A spin glass with local fields on the kagome lattice, repeating every 27 sites

The infinite kagome lattice consists of the integer points (x, y) with x and y not both even, with metric R² = x² + xy + y². Spins σ = ±1 have H = −Σ J σσ′ − Σ η σ, with bonds on the pairs at R² = 1. The couplings have periods (6,0) and (0,6). A cell's sites are a (1,0), b (3,0), c (5,0), d (0,1), e (1,1), f (2,1), g (3,1), h (4,1), i (5,1), j (1,2), k (3,2), l (5,2), m (0,3), n (1,3), o (2,3), p (3,3), q (4,3), r (5,3), s (1,4), t (3,4), u (5,4), v (0,5), w (1,5), x (2,5), y (3,5), z (4,5), A (5,5). Two letters name a bond, which may cross into the next cell. Unless listed, J = 1 and η = 0.

Sample 1: J = −1 on ch, kp, mr, no, qr, qt, ru, vA, yz; η = −1 on e, o, p, t; η = 1 on u, y; η = −2 on k; η = 2 on c, d, j, l, m.
Sample 2: J = −1 on bg, ci, os; η = −1 on k; η = 1 on i, j; η = −2 on c, f; η = 2 on q.
Sample 3: J = −1 on bg, ch, cA, gh, no, op, ru, uz, vA; η = −1 on a; η = 1 on c, m, s; η = −2 on b, i, o, r, v, w; η = 2 on p.
Sample 4: J = −1 on di, dl, hk, kp, pq, uA; η = −1 on m; η = 1 on d, n, z; η = −2 on a, w; η = 2 on r, t, y.

Bound each sample's ground-state energy per cell, E₀, over all configurations of the infinite lattice.

Per cell, E = −S + 2W, where S is the sum of the strengths |J| and |η|, and W is that sum over the broken (positive) terms. A loop with a negative product of J, or a path [a…b] with a negative product of J and its two end fields, must break one of these terms. If such loops and paths are weighted so that those through each term add to at most its strength, their total weight is at most W. Those tried here repeat no letter, paths have at most 6 terms, and loops must close in the infinite lattice.

Sample 1 has S = 72. Its shortest candidates have 3 terms ([de], [ej], [kp], [ty], byz, chi, cvA, kop, lqr, nos, pqt), and the best weights give W ≥ 9. Breaking by, ch, cv, kp, lq, no, pq, ty, e in every cell (a single letter is a field) would pay for these, but gives [lru] no break. Allowing up to 4, 5, 6, 7 terms (25, 66, 185, 212 candidates) gives 9, 11, 95/8, 12.
The certificate puts weight 1/2 on byz, chi, cvA, kop, lqr, nos, pqt, [de], [ej], [kp], [lrm], [uzy], [cvAu], [lqty], [mrqp], bghcAz, [daxyt], [dawso], [deaxt], [jfbgk], [jfghk], [jefgk], [lihko], noptxws. So E₀ ≥ −72 + 2·12 = −48.
Setting σ = +1 only on c, d, i, j, l, m, n, q, u, z, A breaks ad, bz, cv, de, ej, fj, hi, kp, lr, ns, pq, y, so W = 12 and E₀ = −48. The shortest loops and paths proved 75% of W. A ground state can break terms with spare strength only at zero density, and here these are ae, aw, bf, by, ci, di, dl, ef, il, jm, jn, mn, mu, ru, sv, uz, uA, vw, wx, xy, zA, c, l, m.

Sample 2 has S = 63. Its shortest candidates have 3 terms ([fj], bfg, chi, nos), and the best weights give W ≥ 4. Breaking bf, ch, fj, no in every cell would pay for these, but gives [fej] no break. Allowing up to 4, 5, 6 terms (8, 17, 47 candidates) gives 5, 6, 7.
The certificate puts weight 1 on bfg, chi, nos, [fj], [kpq], [fedi], [cAurq]. So E₀ ≥ −63 + 2·7 = −49.
Setting σ = −1 on the whole cell breaks bg, ci, os, i, j, q, so W = 7 and E₀ = −49. The shortest loops and paths proved 57% of W.

Sample 3 has S = 72. Its shortest candidates have 3 terms ([ci], [cv], [mr], [os], [sv], [sw], bfg, chi, ghk, kop, mru, nos, uzA), and the best weights give W ≥ 9. Breaking bf, ch, gh, ko, mr, no, uz, c, s in every cell would pay for these, but gives [pqr] no break. Allowing up to 4, 5 terms (21, 55 candidates) gives 10, 12.
The certificate puts weight 1 on bfg, chi, ghk, kop, mru, nos, uzA, [cv], [sv], [pqr], [aejm], [bytp]. So E₀ ≥ −72 + 2·12 = −48.
Setting σ = +1 only on h, p, u, A breaks bg, hi, hk, kp, mu, no, pq, pt, zA, c, m, s, so W = 12 and E₀ = −48. The shortest loops and paths proved 75% of W.

Sample 4 has S = 68. Its shortest candidates have 3 terms ([ad], [mn], [mr], ghk, kop, pqt, uzA), and the best weights give W ≥ 6. Breaking ad, gh, ko, pq, uz, m in every cell would pay for these, but gives [aed] no break. Allowing up to 4, 5, 6 terms (18, 44, 107 candidates) gives 9, 9, 11.
The certificate puts weight 1 on ghk, kop, pqt, uzA, [mr], [axt], [dlr], [nsw], [wxy], adicvw, [aefby]. So E₀ ≥ −68 + 2·11 = −46.
Setting σ = +1 on the whole cell breaks di, dl, hk, kp, pq, uA, a, m, w, so W = 11 and E₀ = −46. The shortest loops and paths proved 55% of W.

All this took 0.3 s, with the cell's loops and paths already listed.